Barta's bound for the Heisenberg model on a 16-site fragment of the simple cubic lattice

For 16 spins 1/2, H = Σ Sᵢ·Sⱼ over 23 bonds: the path 9–10–…–13, 1–3, 1–7, 2–3, 2–10, 3–4, 3–5, 3–11, 4–12, 5–15, 6–7, 6–10, 7–8, 7–11, 8–12, 10–14, 11–15, 12–16, 14–15, 15–16. Bound the lowest energy E with total Sᶻ = 3, and the step from E to the lowest energy with Sᶻ = 4.

Bounds are rounded outwards (lower ones down, upper ones up) unless marked “about”. Errors and the step's range come from the printed bounds.

Rotating the sublattice {3,7,10,12,15} by π about z (Marshall) makes every exchange element −1/2, so E ≥ min Hψ/ψ for any ψ > 0 on the 4368 configurations with 5 spins down. By Lieb–Mattis the ground state has spin (11 − 5)/2 = 3, so E is its energy. If a counts antiparallel bonds, ψ = 1 has Hψ/ψ = 5.75 − a. As a is at most 23 and averages 23×2×5×11/(16×15) = 253/24, −17.25 ≤ E ≤ −4.791.

Take ψ = tᵃ with t = 1.25. Exchanging an antiparallel bond's spins adds −½t^(the change in a) to the diagonal energy. The worst configuration at each a:
a | configurations | down spins of the worst | Hψ/ψ
23 | 1 | {3,7,10,12,15} | −5.75 − ½(8t⁻⁴ + 10t⁻⁵ + 2t⁻⁷ + 3t⁻⁸) ≥ −9.489
19 | 8 | {3,7,10,12,14} | −3.75 − ½(t⁴ + t⁻² + 4t⁻³ + 5t⁻⁴ + 6t⁻⁵ + 2t⁻⁶) ≥ −8.584
18 | 14 | {2,7,10,12,15} | −3.25 − ½(t⁵ + 3t⁻² + 3t⁻³ + 6t⁻⁴ + 4t⁻⁵ + t⁻⁶) ≥ −8.520
17 | 18 | {3,7,9,12,14} | −2.75 − ½(2t² + t + t⁻² + 4t⁻³ + 5t⁻⁴ + 4t⁻⁵) ≥ −7.961
16 | 44 | {3,7,10,11,12} | −2.25 − ½(t⁷ + 3t⁻¹ + 5t⁻² + 7t⁻³) ≥ −9.227
15 | 68 | {7,10,11,12,15} | −1.75 − ½(t⁸ + 2 + 2t⁻¹ + 6t⁻² + 4t⁻³) ≥ −9.475
14 | 186 | {4,7,10,11,15} | −1.25 − ½(2t⁴ + 2t + 4 + t⁻¹ + 3t⁻² + 2t⁻³) ≥ −8.814
13 | 408 | {3,7,9,11,15} | −0.75 − ½(t⁶ + t⁴ + t² + 4 + 2t⁻¹ + 2t⁻² + 2t⁻³) ≥ −8.612
12 | 672 | {2,3,7,11,15} | −0.25 − ½(t⁶ + t⁴ + t³ + t + 4 + 2t⁻¹ + 2t⁻²) ≥ −8.420
11 | 715 | {7,9,10,11,15} | 0.25 − ½(2t⁶ + t + 4 + 2t⁻¹ + 2t⁻²) ≥ −7.630
10 | 756 | {1,3,7,11,15} | 0.75 − ½(2t⁶ + 2t² + 2t + 2 + t⁻¹ + t⁻²) ≥ −7.598
9 | 745 | {5,6,7,11,15} | 1.25 − ½(t⁴ + 2t³ + 6t²) ≥ −6.612
8 | 456 | {5,6,7,8,15} | 1.75 − ½(3t⁵ + t³ + t² + t + 2) ≥ −6.211
7 | 192 | {2…6} | 2.25 − ½(t⁶ + t⁵ + t⁴ + 2t³ + t² + t) ≥ −5.764
6 | 72 | {1,3,4,5,9} | 2.75 − ½(t⁶ + t⁵ + 3t⁴ + t³) ≥ −5.322
5 | 11 | {1…5} | 3.25 − ½(t⁸ + 2t⁵ + 2t⁴) ≥ −5.224
4 | 2 | {2,6,9,10,14} | 3.75 − ½(t⁸ + t⁵ + 2t⁴) ≥ −3.198
So E ≥ −9.489. Raising t worsens the row a = 15, and lowering it a = 23. Numerically, those values of a hold 7.0% and 41% of the true state's weight.

For comparison, H is the sum of the stars of 4 and 5 bonds around {3,7,10,12,15}, with the minima −(4 + 2)/4 and −(5 + 2)/4, so E ≥ −2×1.5 − 3×1.75 = −8.25.

The eigenvector certifies −7.92241 ≤ E ≤ −7.92240. Barta's and Rayleigh's bounds, each optimized, with parameters counted after symmetry and errors relative to that upper end:
  tᵃ (1 parameter): −9.481 (20%) and −7.377 (6.9%)
  a factor per bond and site (17 parameters, 0.1 s): −8.219 (3.7%) and −7.683 (3.0%)
  + pairs at distance 2 (34 parameters, 0.2 s): −8.162 (3.0%) and −7.799 (1.6%)
  + all pairs (44 parameters, 0.2 s): −8.155 (2.9%) and −7.807 (1.5%)
Rayleigh's best t is about 1.504, and at its unrounded value Barta's bound is about −22.7.

With 4 spins down, such functions give [−6.478, −6.091]. So by them alone the step lies between −6.478 + 7.807 = 1.329 and −6.091 + 8.155 = 2.064. That sector's eigenvector certifies [−6.12353, −6.12352], and the two eigenvectors narrow the difference to [1.79887, 1.79889].